The 4fφ level of LiHe⁴⁺ at R = 12 bohr

An electron in ℝ³ has H = −½Δ − 3/r_A − 2/r_B in atomic units, with A and B fixed 12 apart. In ξ = (r_A+r_B)/12 and η = (r_B−r_A)/12, 4fφ has axial angular momentum m = 3, no node in ξ and no node in η. We enclose the 4fφ eigenvalue E.

Bounds are rounded outwards (lower ones down, upper ones up). Gaps and percentages come from the printed numbers, unless stated otherwise.

At R = 0 the level is the 4f state of charge 5, at −25/32. At large R, 4fφ becomes A's n = 4 parabolic state with n₁ = 0, n₂ = 0, at −9/32.

With E = −(1/72)p², 2r_Ar_B(H−E) splits into
X = −∂(ξ²−1)∂ + 9/(ξ²−1) + p²(ξ²−1) − 60ξ on ξ > 1 and Y = −∂(1−η²)∂ + 9/(1−η²) + p²(1−η²) − 12η on |η| < 1.
Let α be X's lowest eigenvalue, and β Y's lowest. Both grow with p, and they cancel at the p of 4fφ. So any p and λ with α ≥ λ ≥ −β prove E ≥ −(1/72)p², and the reverse inequalities prove the reverse.

For a lower bound take p = 5.67 and λ = −33, and put ν = 60/2p = 1000/189 and x = 11.34(ξ−1). Expand in Laguerre functions, f = x^(3/2) e^(−x/2) Σ cₖLₖ⁽³⁾(x), whose squared norms go as the binomials C(k+3,3). X is the diagonal 22.68(k+2) − ν(ν−1) − 60, plus D†D with D = x d/dx + x/2 − 811/189, minus 51.03/(x+22.68). D†D is a sum of squares that link neighbouring k. The last term is −9/4 plus more squares, since f²x/(x+22.68) is the minimum of (f−d)² + xd²/22.68 over a second series d with coefficients dₖ. Dropping the squares that reach k ≥ 2 can only lower X + 33. It leaves a diagonal tail ≥ 38.7 and this form, exact in the proof and rounded here:
−6.594c₀² + 64.35c₁² + (2.791c₀ + 4c₁)² + 2.25(c₀ − d₀)² + 9(c₁ − d₁)² + 0.3968(d₀ − d₁)².
Gaussian elimination, here and below on the exact form, gives the pivots 2.65 (d₀), 1.53 (c₀), 9.26 (d₁), 3.44 (c₁). Each negative one counts an eigenvalue under λ, and with no negative pivot, α ≥ −33.

On series Σ (2l+1)uₗPₗ⁽³⁾(η) of associated Legendre functions, Y − 33 has the form Σ C(l+3,6)[(2l+1)(l²+l−45)uₗ² + 12(l+4)(uₗ−uₗ₊₁)² + 32.1489(l+4)(l+5)(uₗ−uₗ₊₂)²/(2l+3)]. Dropping the squares that reach l ≥ 9 leaves a tail ≥ 45 and this symmetric 6×6 band matrix:
l | diagonal | to l+1 | to l+2 | pivot
3 | 53.04 | −84 | −200.0 | 53.0
4 | 654.0 | −672 | −1473 | 521
5 | 5508 | −3024 | −6232 | 2877
6 | 31105 | −10080 | −19804 | 15166
7 | 78682 | −27720 | – | 31241
8 | 259582 | – | – | 128458
With no negative pivot, β ≥ 33 and E ≥ −(1/72)(5.67)² ≥ −0.447.

For an upper bound keep every square, but set the coefficients with k ≥ 2 or l ≥ 9 to zero, which can only raise α and β. At p = 5.6, λ = −33.5 and ν = 75/14, X + 33.5 gives
−7.292c₀² + 60.43c₁² + (2.857c₀ + 4c₁)² + 4(1.857c₁)² + 2.25(c₀ − d₀)² + 9(c₁ − d₁)² + 0.4018(d₀ − d₁)² + 2.009d₁²,
which is about −1.4 at (d₀, c₀, d₁, c₁) = (6, 7, 0, −1), so α < −33.5. Y − 33.5 gives Σ C(l+3,6)[(2l+1)(l²+l−45.5)uₗ² + 12(l+4)(uₗ−uₗ₊₁)² + 31.36(l+4)(l+5)(uₗ−uₗ₊₂)²/(2l+3)], which is about −38790 at (u₃, u₄, u₅, u₆, u₇, u₈) = (100, 34, 11, 3, 1, 0). So β < 33.5 and E < −0.435.

Keeping N Laguerre and L Legendre terms, and tuning p, gives these bounds on E. The spreads are the distances between the two bounds on α, and on β, at the true p.
N | L | α spread | β spread | lower | upper | gap/(−E) | time
0 | 0 | – | – | −1.08 | none | – | 6 ms
2 | 2 | 0.2 | 31 | −0.900 | −0.412 | 111% | 7 ms
2 | 4 | 0.2 | 11 | −0.579 | −0.436 | 33% | 7 ms
2 | 6 | 0.2 | 0.4 | −0.4440 | −0.4392 | 1.1% | 7 ms
3 | 8 | 0.0006 | 0.003 | −0.439629 | −0.439596 | 0.0075% | 7 ms
4 | 10 | 4×10⁻⁸ | 2×10⁻⁵ | −0.43959855 | −0.43959841 | 3.2×10⁻⁵% | 10 ms
4 | 12 | 4×10⁻⁸ | 4×10⁻⁸ | −0.43959841572 | −0.43959841502 | 1.6×10⁻⁷% | 9 ms
The first row, with no squares, solves 8p + 30/p − 900/p² = 62.25. With long cuts but one whole group of squares omitted, the bound is −0.820 without p²(1−η²) (87% too low), −0.492 without 12(1−η) (12% too low), −0.486 without D†D (11% too low) and −0.4428 without the differences of the dₖ (0.73% too low).

Uncertified, the eigenfunctions of X and Y for 4fφ have ⟨ξ⟩ = 1.451, ⟨ξ²⟩ = 2.154, ⟨η⟩ = 0.569 and ⟨η²⟩ = 0.374. So ⟨1/r_A⟩ = (1/6)(1.451 + 0.569)/(2.154 − 0.374) = 0.189, ⟨1/r_B⟩ = (1/6)(1.451 − 0.569)/(2.154 − 0.374) = 0.0826. Their unrounded values give ⟨−½Δ⟩ = 0.293 and, by the virial theorem, dE/dR = 0.012.

Going through the united atom's n = 4 shell, cuts that reach a gap of 0.01% before rounding give:
level | ξ, η nodes | p | N | L | E
4sσ | 3, 0 | 5.3 | 6 | 9 | [−0.39373, −0.39371]
4pσ | 2, 1 | 5.5 | 5 | 11 | [−0.42086, −0.42084]
4pπ | 2, 0 | 5.4 | 5 | 9 | [−0.40530, −0.40529]
4dσ | 1, 2 | 6.9 | 4 | 12 | [−0.66414, −0.66411]
4dπ | 1, 1 | 5.7 | 4 | 10 | [−0.44494, −0.44490]
4dδ | 1, 0 | 5.5 | 4 | 9 | [−0.42020, −0.42018]
4fσ | 0, 3 | 7.5 | 3 | 12 | [−0.79077, −0.79076]
4fπ | 0, 2 | 7.0 | 3 | 12 | [−0.68840, −0.68837]
4fδ | 0, 1 | 5.9 | 3 | 10 | [−0.48383, −0.48381]
4fφ | 0, 0 | 5.6 | 3 | 8 | [−0.43963, −0.43959]
This proves 4fσ < 4fπ < 4dσ < 4fδ < 4dπ < 4fφ < 4pσ < 4dδ < 4pπ < 4sσ.